A two-dimensional donor in a three-quarter disc with a Robin wall: Temple and Lehmann bounds

In effective atomic units, H = −½∇² − 2/r acts in the 2D continuum region r < 3, 0 < φ < 3π/2, with ∂ψ/∂r = −ψ at r = 3 and ψ = 0 on the flat part of the boundary. The wave function is regular at r = 0. Enclose E, the lowest level with the angular factor sin(2φ/3). Levels are counted within that sector.

Bounds, including intermediate ones, are rounded outwards (lower ones down, upper ones up). Gaps and percentages come from the printed numbers.

If E < ρ ≤ E₂, the second level, then (H − E)(H − ρ) ≥ 0. That gives Temple's E ≥ ⟨H⟩ − variance/(ρ − ⟨H⟩) whenever ⟨H⟩ < ρ. A polynomial with one node whose local energy Hψ/ψ is proved to exceed −0.15 shows that E₂ does too. Rounding down, take ρ = −0.2.

The angular factor is an eigenfunction of the angular Laplacian with eigenvalue −4/9. Put r = 3x and write the radial function as r^(2/3) f(x). On 0 < x < 1,
  Hf = [−3x f″ − 7f′ − 36f]/(54x).
The measure is x^(7/3) dx, and f needs f′(1) = −(11/3)f(1). The first four basis functions are
  f₁ = 14 − 11x,  Hf₁ = −(427/54)/x + 22/3
  f₂ = 17x − 14x²,  Hf₂ = −(119/54)/x − 166/27 + (28/3)x
  f₃ = 20x² − 17x³,  Hf₃ = −200/27 − (19/18)x + (34/3)x²
  f₄ = 23x³ − 20x⁴,  Hf₄ = −(299/18)x + (226/27)x² + (40/3)x³
i, j | ⟨fᵢ, fⱼ⟩ | ⟨fᵢ, Hfⱼ⟩ | ⟨Hfᵢ, Hfⱼ⟩
1, 1 | 10827/1040 | −2383/260 | 259037/19440
1, 2 | 29349/3952 | −342/65 | 359209/50544
2, 2 | 19251/3344 | −1133/380 | 1037057/252720
1, 3 | 108/19 | −27467/7904 | 559357/126360
2, 3 | 48627/10450 | −161885/86944 | 3512033/1200420
3, 3 | 6021/1540 | −20733/20900 | 5636447/2223936
1, 4 | 9531/2090 | −1519/608 | 7681093/2400840
2, 4 | 2133/550 | −41181/33440 | 8010562/3301155
3, 4 | 2079/620 | −70451/146300 | 40509037/16251840
4, 4 | 43389/14756 | −3679/238700 | ≈2.81178046

Alone, f₁ has ⟨H⟩ = −9532/10827 ≈ −0.880 and variance 0.5049. Subtracting 0.5049/0.68 ≈ 0.743 gives E ≥ −1.623.
The 2×2 secular equation ε² + 1.18284ε − 0.0745517 ≈ 0 has roots −1.2428 and 0.059986 (rounded up), so E ≤ −1.2428. Lehmann's vector, which maximizes the Temple bound, is near
  f = 4f₁ + f₂ = 56 − 27x − 14x²,
  Hf = −(203/6)/x + 626/27 + (28/3)x,
with ⟨H⟩ ≈ −0.8273 and variance 0.4986. Subtracting 0.4986/0.6273 ≈ 0.7948 gives E ≥ −1.623.
The 3×3 secular equation ε³ − 0.456006ε² − 2.92327ε − 0.366007 ≈ 0 has roots −1.4205, −0.12850 and 2.0051 (rounded up), so E ≤ −1.4205. Lehmann's vector is near
  f = 2f₂ − f₃ = 34x − 48x² + 17x³,
  Hf = −(119/27)/x − 44/9 + (355/18)x − (34/3)x²,
with ⟨H⟩ ≈ −0.657 and variance 0.4386. Subtracting 0.4386/0.457 ≈ 0.960 gives E ≥ −1.617.
The 4×4 secular equation ε⁴ − 5.64163ε³ − 1.59668ε² + 14.3805ε + 2.11274 ≈ 0 has roots −1.4662, −0.14580, 1.8182 and 5.4355 (rounded up), so E ≤ −1.4662. Lehmann's vector is near
  f = 5f₁ − 13f₂ + 15f₃ − 6f₄ = 70 − 276x + 482x² − 393x³ + 120x⁴,
  Hf = −(98/9)/x + 148/27 − (75/2)x + (1078/9)x² − 80x³,
with ⟨H⟩ ≈ −1.2362 and variance 0.32657. Subtracting 0.32657/1.0362 ≈ 0.3152 gives E ≥ −1.552.

More polynomials close the gap, which is given relative to Δ = E₂ − E ≈ 1.33:
functions | Ritz upper | Temple with Ritz's vector | Lehmann lower | gap/Δ | seconds
1 | −0.88 | −1.63 | −1.63 | 0.56 | 0.001
2 | −1.24 | −2.03 | −1.63 | 0.29 | 0.002
3 | −1.42 | −1.85 | −1.62 | 0.15 | 0.003
4 | −1.466 | −1.567 | −1.550 | 0.063 | 0.004
6 | −1.47231 | −1.47319 | −1.47289 | 4.4e-4 | 0.007
8 | −1.47233377 | −1.47233533 | −1.47233462 | 6.4e-7 | 0.01
11 | −1.4723337947140 | −1.4723337947302 | −1.4723337947212 | 5.4e-12 | 0.02

At ρ = −0.2, raising the lower bound from −1.550 to −1.4723337947212 closes 92% of the 4-function gap.

The sector's lowest level of H + g/r is concave in g, with slope ⟨1/r⟩. Local-energy bounds put it above −1.3295 at g = 0.1, above −1.6225 at g = −0.1 and below −1.4723 at g = 0. The two chords give 1.428 ≤ ⟨1/r⟩ ≤ 1.502.